Gap of the AKLT model on a decorated snub square lattice

Put a spin 5/2 on each vertex of degree 5 of the snub square lattice (the hubs), and 5 spins 1 along each edge. H sums, over neighbouring pairs, the projector on their highest total spin. Its unique ground state Ω has one spin-½ singlet on each bond. Bound the gap Δ on all large tori.

All bounds and ranges are rounded outwards (lower limits down, upper ones up). The percentage width comes from the printed bounds.

A star is a hub with ℓ sites on each leg. Its zero-energy states are labelled by a free spin ½ at the end of each leg. Their Gram matrix is the hub's symmetrizer, with each site multiplying its leg's σᶻ by −1/3 and σˣ, σʸ by −1/3. Normalized to mean 1, it has the eigenvalues
ℓ = 1: 64/81 (×10), 80/81 (×16), 112/81 (×6)
ℓ = 2: 6400/6561 (×10), 6560/6561 (×16), 6832/6561 (×6)

Neighbouring stars share 2ℓ − 5 sites. Let δ be the cosine of the least nonzero angle between their zero-energy spaces, which such Gram matrices determine. The projectors P on the stars' excited states obey {P,P′} ≥ −δ(P + P′), and other pairs commute. So ΣP has a gap of at least 1 − 5δ:
ℓ | shared sites b | (1/3)ᵇ, for comparison | δ ≤ | 1 − 5δ ≥ | seconds, including any work on the star's gap below
3 | 1 | 0.333 | 0.337 | −0.685 | 0.7
4 | 3 | 0.0370 | 0.0373 | 0.813 | 2
5 | 5 | 0.00412 | 0.00415 | 0.979 | 1

The star with ℓ = 1 can be diagonalized. Its lowest sectors:
Sᶻ | states | zero modes | next level ≥
1/2 | 216 | 10 | 0.1058
3/2 | 191 | 5 | 0.1058
5/2 | 147 | 1 | 0.1058
7/2 | 96 | 0 | 0.1058
9/2 | 51 | 0 | 0.525
Longer legs are glued on one at a time, each sharing one site with the star. Parts with gaps e and e′, whose zero-energy spaces meet at cosine d, have a joint gap of at least [e + e′ − √((e − e′)² + 4ee′d²)]/2. A star's terms add up to at least eP, and no bond lies in more than two stars, so H ≥ (e/2)ΣP.
For ℓ = 4, a leg has e′ ≥ 0.4489. The steps have d ≤ 0.479, 0.462, 0.434, 0.388, 0.346 and leave e ≥ 0.0765, 0.0577, 0.0456, 0.038, 0.033. So Δ ≥ 0.033 × 0.813/2 ≥ 0.0134.
For ℓ = 5, a leg has e′ ≥ 0.4132. The steps have d ≤ 0.469, 0.452, 0.431, 0.385, 0.341 and leave e ≥ 0.0771, 0.0587, 0.0464, 0.0388, 0.0338. So Δ ≥ 0.0338 × 0.979/2 ≥ 0.0165.

Upper bound. Act on Ω with Σ(−1)ⁱuᵢOᵢ over the spins 1 of one edge, which by symmetry gives a state orthogonal to it. On that edge and its two hubs, Ω is an unknown mixture within 25 zero-energy states, so the trial energy lies between the extreme eigenvalues of a problem of that size. Where O = Sᶻ and S⁺ share a u, only the better is listed:
O | u | trial energy
S⁺ | 1, 1, 1, 1, 1 | 0.373 to 0.442
S⁺ | 1, 0, 1, 0, 1 | 0.344 to 0.44

So the model is gapped, with 0.0165 ≤ Δ ≤ 0.44, a width of 96% of the upper bound.